Freezing one spin at a time: a lower bound for a nine-site piece of the triangular lattice in the Hubbard model

The sites, with one orbital each, lie on a triangular grid:

 1           2
   3   4   5   6
     7   8
       9

The 13 nearest-neighbour bonds are 3–4–5–6, 7–8–9, 1–3, 2–5, 2–6, 3–7, 4–7, 4–8, 5–8 and 7–9. The Hamiltonian is H = −t Σ hᵢⱼ + U Σ nᵢ↑nᵢ↓, where hᵢⱼ = Σσ (c†ᵢσ cⱼσ + h.c.) hops along a bond. Here t = 1 and U = 6, so energies are in units of t.

We bound E₀, the lowest energy of this finite lattice model with eight electrons, from below using only 9×9 matrices.

Bounds are rounded outwards (lower ones down, upper ones up), unless marked “about”. Gaps and percentages come from the printed numbers.

The one-electron levels are −3.363, −1.917, −1.041, −0.163, 0.377, 1, 1.488, 1.770 and 1.848, so eight free electrons close a shell below a gap of 0.540. Minimizing the one-body part and the interaction separately gives about −12.97. From above, the best determinant found, which breaks spin symmetry with |n↑ − n↓| up to 0.94, gives −5.180 and a Lanczos vector of spin 0 over 15,876 determinants gives E₀ ≤ −6.751, a correlation energy of 1.571.

Every multiplet has a state with four electrons of each spin. Write H = H↑ + H↓, where H↑ has the up spins' one-body terms and half of the interaction. The down electrons don't move in H↑ (a Falicov–Kimball model), so its minimum is found by freezing them on four sites, raising those by 3, and filling the lowest four levels. H↓ has the same minimum. There are 126 patterns, in 91 symmetry classes, and all were bounded in interval arithmetic in <0.01 s. These are the lowest eight and the highest two. A bond is cut if just one of its ends holds a frozen electron.

frozen on | equivalent patterns | bonds cut | moving electrons there | energy ≥
{1, 2, 7, 8} | 2 | 9 | 0.46 | −3.7952
{1, 2, 4, 7} | 2 | 9 | 0.44 | −3.7927
{1, 2, 5, 7} | 2 | 9 | 0.46 | −3.7440
{2, 6, 7, 8} | 1 | 8 | 0.49 | −3.7281
{2, 3, 7, 8} | 2 | 9 | 0.50 | −3.7114
{2, 4, 6, 8} | 1 | 8 | 0.44 | −3.7001
{2, 3, 6, 8} | 1 | 9 | 0.45 | −3.6908
{2, 5, 7, 8} | 2 | 8 | 0.53 | −3.6902
{1, 2, 5, 6} | 1 | 3 | 0.73 | −2.6938
{1, 3, 7, 9} | 1 | 4 | 0.35 | −2.6936

With {1, 2, 7, 8} frozen, the filled levels are −2.481, −1.217, −0.425 and 0.328, and the next is 1.494. No pattern cuts more than its nine bonds. Before rounding, the filled levels add up to the table's first energy, so E₀ ≥ 2×(−3.7952) = −7.5904. That closes 87% of the distance from −12.97 to the upper bound and leaves 53% of the correlation energy.

Nothing yet makes the frozen and the moving electrons share one density, as the two spins do at Sᶻ = 0 in any multiplet. Adding Σ wᵢ(nᵢ↑ − nᵢ↓) to H↑ and subtracting it from H↓ leaves H unchanged, and keeps the halves mirror images. A moving electron now pays wᵢ and a frozen one −wᵢ. The table gives mean densities per spin and site for the pattern above, each rounded on its own, and tuned values of w, with w₁ = 0.

equivalent sites | frozen | moving | trial state | w
1 | 1 | 0.07 | 0.49 | 0
2, 6 | 1/2 | 0.42 | 0.45 | −0.07
3 | 0 | 0.79 | 0.47 | 0.04
4 | 0 | 0.59 | 0.42 | 0.01
5 | 0 | 0.56 | 0.42 | 0.05
7 | 1 | 0.14 | 0.45 | −0.02
8 | 1 | 0.16 | 0.39 | 0.02
9 | 0 | 0.86 | 0.46 | 0.07

lowest patterns now | bonds cut | filled levels' sum ≥ | Σw over the pattern | energy ≥
{1, 2, 5, 7} | 9 | −3.6991 | −0.04 | −3.6591
{1, 2, 7, 8} | 9 | −3.7287 | −0.07 | −3.6587
{2, 3, 8, 9} | 9 | −3.5983 | 0.06 | −3.6583
{2, 3, 5, 8} | 9 | −3.6173 | 0.04 | −3.6573
{3, 5, 7, 8} | 9 | −3.5667 | 0.09 | −3.6567
{2, 3, 4, 9} | 9 | −3.6017 | 0.05 | −3.6517

So E₀ ≥ 2×(−3.6591) = −7.3182, and the gap shrinks by 32%, to 36% of the correlation energy. For other U and electron numbers N the same steps give:

U | N | a lowest pattern at w = 0 | bonds cut | E₀ ≥ | with tuned w | E₀ ≤ (determinant)
−4 | 8 | {1, 2, 4, 9} | 9 | −23.337 | −23.001 | −21.368
0.5 | 8 | {2, 6, 7, 8} | 8 | −12.261 | −12.105 | −12.047
2 | 8 | {2, 5, 7, 8} | 8 | −10.451 | −10.114 | −9.333
4 | 8 | {1, 2, 7, 8} | 9 | −8.712 | −8.414 | −6.596
8 | 8 | {1, 2, 4, 7} | 9 | −6.834 | −6.581 | −4.361
16 | 8 | {1, 2, 4, 9} | 9 | −5.337 | −5.139 | −3.041
6 | 2 | {1} | 1 | −6.702 | −6.178 | −5.784
6 | 4 | {1, 9} | 3 | −10.144 | −9.059 | −7.940
6 | 6 | {1, 2, 6} | 3 | −10.019 | −9.571 | −7.583
6 | 10 | {3, 4, 5, 7, 8} | 5 | −1.724 | −1.111 | 1.220
6 | 12 | {3, 4, 5, 7, 8, 9} | 3 | 8.528 | 9.881 | 11.432
6 | 14 | {1, 2, 3, 4, 5, 7, 8} | 4 | 22.875 | 23.563 | 23.894